Contact forces on a line: energy bounds for AAABC with masses 3 : 6 : 1

Particles on a continuous line, at zero total momentum, have H = Σpᵢ²/2mᵢ − Σgᵢⱼ δ(xᵢ − xⱼ), with ħ = 1, masses m_A = 3, m_B = 6 and m_C = 1, and couplings g_AA = 1, g_AB = 3, g_AC = 4 and g_BC = 2. Like particles are bosons. Bound the bottom E of the spectrum of AAABC, and test its stability.

Bounds given as decimals are rounded outwards (lower ones down, upper ones up), and decimal values of ε down. Percentages come from the printed numbers.

Pairs. If the kinetic energy is shared out as Σaᵢⱼpᵢⱼ², with pᵢⱼ conjugate to xᵢ − xⱼ, each attractive pair contributes at least −g²/4a. With μ the reduced mass, the naive a = 1/(8μ) drops the pairs' overall motion, and Hall and Post's a = (mᵢ + mⱼ)/(2μΣm) does not. Their optimized version also mixes spectators' momenta into each pᵢⱼ (particles are numbered alphabetically). Percentages are gaps to the best upper bound, relative to its size.
The attractive pairs AA, AB, AC and BC get a = (1/12, 1/16, 1/6, 7/48) and E ≥ 3 × (−3) + 3 × (−36) + 3 × (−24) − 48/7 = −1371/7 (125%), or a = (1/8, 9/64, 1/6, 49/192) and E ≥ 3 × (−2) + 3 × (−16) + 3 × (−24) − 192/49 = −6366/49 (49%). With p₁₂ = (p₁ − p₂)/2, p₁₄ = (p₁ − p₄)/2 − (13/60)(p₂ + p₃) − (7/60)p₅, p₁₅ = (p₁ − p₅)/2 + (13/112)(p₂ + p₃) + (19/112)p₄ and p₄₅ = (p₄ − p₅)/2 + (13/49)(p₁ + p₂ + p₃), the shares can be a = (0.061073, 0.15479, 0.28056, 0.13765), rounded down, and E ≥ −105.93 (22%).

Orderings. Cut space into the orderings of the particles, and split each contact's g into shares y and y′ for the two orderings that meet there. In one ordering, give the particles numbers u that step up by y from left to right. Completing the squares |∂ᵢΨ + 2mᵢuᵢΨ|², with Σmu shifted to 0, absorbs those shares and leaves the energy ε = −2[Σmu² − (Σmu)²/Σm], so E ≥ min ε. One choice is y = g/2. Another is Barta's, 2mᵢuᵢ = −∂ᵢ ln ψ for ψ = exp(−Σκᵢⱼ|xᵢ − xⱼ|) with κ = μg, and then ε is ψ's local energy. Mirror images are counted together.
Here κ = 3/2 (AA), 6 (AB), 3 (AC) and 12/7 (BC).
ordering | ε for y = g/2 | 2mu from ψ | its ε
AAABC | −327/8 | −12, −9, −6, 114/7, 75/7 | −123
AAACB | −2991/32 | −12, −9, −6, 51/7, 138/7 | −717/7
AABAC | −2391/32 | −12, −9, 30/7, 6, 75/7 | −717/7
AABCA | −2991/32 | −12, −9, 30/7, 33/7, 12 | −519/7
AACAB | −6711/32 | −12, −9, 9/7, 0, 138/7 | −495/7
AACBA | −111 | −12, −9, 9/7, 54/7, 12 | −471/7
ABAAC | −141/2 | −12, −54/7, 3, 6, 75/7 | −657/7
ABACA | −183 | −12, −54/7, 3, 33/7, 12 | −459/7
ACAAB | −4911/32 | −12, −33/7, −3, 0, 138/7 | −69
BAAAC | −1671/32 | −138/7, 0, 3, 6, 75/7 | −681/7
Halving is limited by AACAB, where u = (0, 1/2, 5/2, 9/2, 6) and E ≥ −2[1135/4 − (107/2)²/16] = −6711/32 (141%). Barta's choice is limited by AAABC, and gives E ≥ −123 (41%).

Best shares. Maximizing min ε, with y + y′ ≥ g at each contact, is a convex problem, whose solution is rounded here. The last column compares its multipliers with the orderings' probabilities in the best one-term trial state, each rounded so that they add up to 1.
ordering | y | ε | probability
AAABC | 0.5, 0.5, 2, 3.1 | −87.68 | 0.119 / 0.100
AAACB | 0.5, 0.5, 3.68, −1.1 | −87.60 | 0.051 / 0.048
AABAC | 0.5, 1.67, 1, 3.42 | −87.96 | 0.164 / 0.152
AABCA | 0.5, 1.85, 1.68, 0.58 | −87.82 | 0.101 / 0.113
AACAB | 0.5, 1.82, 0.32, 1.39 | −87.70 | 0.055 / 0.059
AACBA | 0.5, 2.15, 0.32, 1.61 | −87.86 | 0.084 / 0.091
ABAAC | 1.36, 1.33, 0.5, 3.68 | −87.65 | 0.160 / 0.152
ABACA | 1.5, 1.15, 1.85, 0.32 | −87.84 | 0.100 / 0.113
ACAAB | 0.1, 2.18, 0.5, 1.5 | −87.69 | 0.065 / 0.073
BAAAC | 1.64, 0.5, 0.5, 3.9 | −87.78 | 0.101 / 0.099
So E ≥ −87.96, and with six decimals in y, E ≥ −87.77 (0.90%, 0.1 s).

Upper bounds. The state exp(−Σ c × gap between neighbours) is continuous if each rate c depends only on the two groups that the gap separates, and an ordering then has weight Π1/c, as does its mirror image.
Barta's ψ has c = 12 (A|AABC), 138/7 (B|AAAC), 75/7 (C|AAAB), 21 (AA|ABC), 138/7 (AB|AAC), 117/7 (AC|AAB) and 27 (BC|AAA), and the weighted mean of its ε gives E ≤ −85.92. Rates (13, 20, 9.6, 21, 21, 17, 26) give −86.68, and a sum of six such terms gives −86.99 (5.3 s).

Result. The same method bounds the fragments, whose energies are the break-up thresholds. For the whole cluster, −87.77 ≤ E ≤ −86.99. The thresholds obey E(AABC) ≥ −49.97, E(AAAB) ≥ −40.29, E(AAAC) ≥ −32.81 and E(AAB) + E(AC) ≥ −28.19, and the rest are no lower than the last, so AAABC is stable by at least 37.